An electron in a spherical cavity with a metal wall: local-energy bounds

In effective atomic units, H = −½∇² − 0.75/(2.25 − r²) acts in the 3D continuum region r < 1.5, with ψ = 0 at r = 1.5. The potential is the attraction to the electron's image in the grounded wall. Bound E, the second level with ℓ = 0, from both sides. Levels are counted within that sector.

Bounds are rounded outwards (lower ones down, upper ones up). Gaps come from the printed numbers.

Put r = 1.5x and write the radial function as f(x). On 0 < x < 1,
  Hf = [−(2x − 2x³)f″ − (4 − 4x²)f′ − 3x f]/(9x − 9x³).
The boundary condition is f(1) = 0. Any such f with one simple node and a bounded local energy e = Hf/f is the second eigenfunction of H − e, with eigenvalue 0, so E lies between the extremes of e. The node is put at x = 1/2. For e to stay finite, f needs f′(0) = 0, f″(1) = −(5/4)f′(1) and f″(1/2) = −4f′(1/2).

Degree 5 allows:
  f = (1 − x)(1 − 2x)(23 + 69x − 72x² + 4x³) = 23 − 233x² + 358x³ − 156x⁴ + 8x⁵,
  f′ = −466x + 1074x² − 624x³ + 40x⁴,
  f″ = −466 + 2148x − 1872x² + 160x³,
  (9x − 9x³)·Hf = 2727x − 8592x² + 4143x³ + 7038x⁴ − 5772x⁵ + 456x⁶,
  e = (909 + 772x − 76x²)/(69 + 276x − 9x² − 204x³ + 12x⁴).
Expand both polynomials in x^j(1 − x)^(4 − j):
j | numerator | denominator | ratio
0 | 909 | 69 | 13.17
1 | 4408 | 552 | 7.99
2 | 7694 | 1233 | 6.24
3 | 5800 | 882 | 6.58
4 | 1605 | 144 | 11.15
The denominators are positive, so f has no other zero and e is a weighted mean of the ratios. Rows 2 and 0, rounded outwards, prove 6.24 ≤ E ≤ 13.18.

Degree 6 does better:
  f = (1 − x)(1 − 2x)(23 + 69x − x² − 138x³ + 71x⁴) = 23 − 162x² + 3x³ + 483x⁴ − 489x⁵ + 142x⁶,
  f′ = −324x + 9x² + 1932x³ − 2445x⁴ + 852x⁵,
  f″ = −324 + 18x + 5796x² − 9780x³ + 4260x⁴,
  (9x − 9x³)·Hf = 1875x − 72x² − 20778x³ + 29403x⁴ + 5943x⁵ − 27873x⁶ + 11502x⁷,
  e = (625 + 2476x − 147x² − 1917x³)/(69 + 276x + 204x² − 417x³ − 201x⁴ + 213x⁵).
Expand both polynomials in x^j(1 − x)^(5 − j):
j | numerator | denominator | ratio
0 | 625 | 69 | 9.06
1 | 5601 | 621 | 9.02
2 | 16007 | 1998 | 8.01
3 | 18748 | 2541 | 7.38
4 | 8754 | 1026 | 8.53
5 | 1037 | 144 | 7.20
Rows 5 and 0 prove 7.20 ≤ E ≤ 9.06.

The next level in the sector is Δ ≈ 10.9 higher. Polynomials that share a numerical solution's node, near x = 0.5081, are fitted to flatten e about its energy. Checked exactly, they give:
degree | lower | upper | gap/Δ | seconds
7 | 7.95 | 8.27 | 0.029 | 0.01
9 | 8.127 | 8.142 | 0.0014 | 0.02
11 | 8.13541 | 8.13570 | 2.7e-5 | 0.03
13 | 8.1355628 | 8.1355668 | 3.7e-7 | 0.05

At E ≈ 8.136 the eigenfunction's series begins 1 − 6.35x² + 12.0x⁴, and f/23 begins 1 − 7.04x² + 0.130x³ + 21x⁴ − 21.3x⁵. The printed f of degree 6 has ⟨r⟩ ≈ 0.7527, against 0.7492 for the eigenfunction (both uncertified). Its bounds are 0.17 Δ apart, while its mean energy is only 1.5e-5 Δ below E (from unrounded values). With the node held at 1/2, the fit of degree 13 gives only 7.76 ≤ E ≤ 8.51, a gap of 0.069 Δ.

Local-energy bounds on the lowest level at four values of ℓ:
ℓ | lower | upper
0 | 1.667 | 1.668
1 | 3.867 | 3.868
2 | 6.680 | 6.681
3 | 10.075 | 10.076
So E lies above the lowest levels of ℓ = 0, 1 and 2, and below every level of ℓ = 3.